Lower bounds from spin-reflection positivity for a C₁₀H₁₀ non-Kekulé diradical with one square in the Pariser–Parr–Pople model

The molecule is C₁₀H₁₀, with the SMILES [CH2]C([CH2])=CC=CC1=CC=C1. Its 10 carbons, numbered in that order, have one π orbital each, and the 10 bonds are 1–2–3, 4–5–…–10, 2–4 and 7–10. The Hamiltonian is H = −t Σ hᵢⱼ + U Σ nᵢ↑nᵢ↓ + Σ Vᵢⱼ(nᵢ − 1)(nⱼ − 1), where hᵢⱼ = Σσ (c†ᵢσ cⱼσ + h.c.) hops along a bond. Here t = 2.4 eV and U = 11.26 eV. The geometry is idealized as flat, with bonds of 1.4 Å, regular rings, radial bonds from the rings and 120° angles in the chains; 1–2–4–5, 2–4–5–6, 4–5–6–7 and 5–6–7–10 are trans. The last sum has each pair of atoms once. At r Å apart, Vᵢⱼ is Ohno's form U/√(1 + (Ur/14.4)²) rounded to 0.01 eV, which at the shortest distances gives 7.59 eV at 1.40 Å, 6.11 eV at 1.98 Å and 5.25 eV at 2.425 Å.

E(M) is the lowest energy of this finite lattice model with 10 π electrons and Sᶻ = M, that is, with total spin at least M. We certify these energies and the spin gap.

Bounds are rounded outwards (lower ones down, upper ones up), unless marked ≈. Differences and percentages come from the printed numbers, and errors marked < are rounded up.

Atoms 1, 3, 4, 6, 8 and 10 form one sublattice, against four in the other, and we start from half the difference, M = 1. Exchange particles and holes for the down spins, with a sign on one sublattice. A state becomes a 210×210 matrix W, indexed by the occupations a of six up electrons and b of six down holes. H acts as L(W) = TW + WT + D∘W, where T is the spinless hopping, ∘ multiplies entries, and D(a, b) = ½Σᵢⱼ Vᵢⱼ(aᵢ − bᵢ)(aⱼ − bⱼ) with Vᵢᵢ = 11.26 eV. Moving one electron from atom 1 to 2 costs D = 11.26 − 7.59 = 3.67 eV. The matrix V has no eigenvalue below 1.90 eV, so the cross term −a·Vb is minus a Gram matrix.

Replacing a Hermitian W by |W| can't raise that term and changes no other, so some lowest state has W₀ ⪰ 0 (Lieb). If W ≻ 0 and L(W) ⪰ eW, then E(1) tr(W₀W) = tr(W₀L(W)) ≥ e tr(W₀W). This matrix form of Barta's bound needs only 210×210 factorizations for 44,100 amplitudes. The Hückel levels are ±5.281, ±4.494, ±2.933, ±0.953 and 0 (twice) eV. W = 1 has L(W) = 2T, so the lowest six give e ≈ 2×(−13.661) = −27.322 eV. The best determinant found gives −18.39412 eV and a converged Lanczos vector −19.41274 eV. Errors below are measured from the latter, as shares of the correlation energy between the two, 1.01862 eV.

The matrix exp(−βT) is a projected spin-density-wave state, and multiplying its entries by exp(−gD), a Jastrow factor, keeps it positive (β and g are in 1/eV). With tr W² = 1 and δ = 10⁻⁷ added to the diagonal, the largest e and the Rayleigh quotient bracket E(1) (a dash is below −100):

β | g = 0 | g = 0.02 | g = 0.05 | g = 0.07 | g = 0.1
0.3 | [−28.2, −17.7] | [−21.6, −17.5] | [−21.1, −17.0] | [−21.3, −16.6] | [−21.7, −15.8]
0.5 | [–, −18.3] | [−64, −18.56] | [−22.9, −18.66] | [−20.25, −18.57] | [−20.7, −18.2]
0.7 | [–, −18.1] | [–, −18.53] | [−33, −18.89] | [−22.2, −18.97] | [−20.5, −18.86]
1.5 | [–, −17.6] | [–, −18.2] | [−56, −18.83] | [−39, −19.07] | [−31, −19.18]
3 | [–, −17.4] | [–, −18.0] | [−68, −18.73] | [−60, −19.00] | [−64, −19.17]
10 | [–, −17.4] | [–, −18.0] | [–, −18.69] | [–, −18.96] | [–, −19.14]

The best lower bound here, at β = 0.5 and g = 0.07, errs by 82%, and the best upper bound, at β = 1.5 and g = 0.1, by 23%. The latter state's own lower bound is worse than that of W = 1. Lanczos vectors grown from W = 1 needn't be positive, so δ is tuned for their lower bounds.

steps | least eigenvalue of W | δ | E(1) ≥ | error | E(1) ≤ | error
4 | −0.03 | 0.1 | −22.41 | 294% | −16.685 | 268%
8 | −0.007 | 0.1 | −20.68 | 124% | −18.985 | 42%
12 | −0.01 | 0.1 | −22.05 | 259% | −19.327 | 8.4%
16 | −0.001 | 0.01 | −21.36 | 191% | −19.4062 | 0.64%
24 | −2×10⁻⁴ | 0.001 | −20.15 | 72% | −19.41260 | 0.014%
32 | −2×10⁻⁵ | 10⁻⁴ | −19.461 | 4.7% | −19.41274 | <0.0010%

After 106 Lanczos steps, W's eigenvalues begin 0.909, 0.248, 0.176, 0.147 and 0.141, and two of the 210 are below 10⁻⁷. With δ = 10⁻⁷ it proves −19.41277 ≤ E(1) ≤ −19.41274 eV, in 0.4 s. Other sectors go the same way.

M | size of W | free electrons | E(M) ≥ | E(M) ≤ | E(M) − E(M − 1)
0 | 252 | −27.322 | −19.4128 | −19.4127 | –
1 | 210 | −27.322 | −19.4128 | −19.4127 | [−0.0001, 0.0001]
2 | 120 | −25.416 | −18.0810 | −18.0809 | [1.3317, 1.3319]
3 | 45 | −19.550 | −13.7769 | −13.7768 | [4.3040, 4.3042]
4 | 10 | −10.562 | −7.4422 | −7.4421 | [6.3346, 6.3348]
5 | 1 | 0.000 | 0.0000 | 0.0000 | [7.4421, 7.4422]

So E(1) belongs to a triplet, no state lies more than 0.0001 eV below it, and the lowest state of higher spin is 1.3317 to 1.3319 eV above it, against 1.906 eV for free electrons.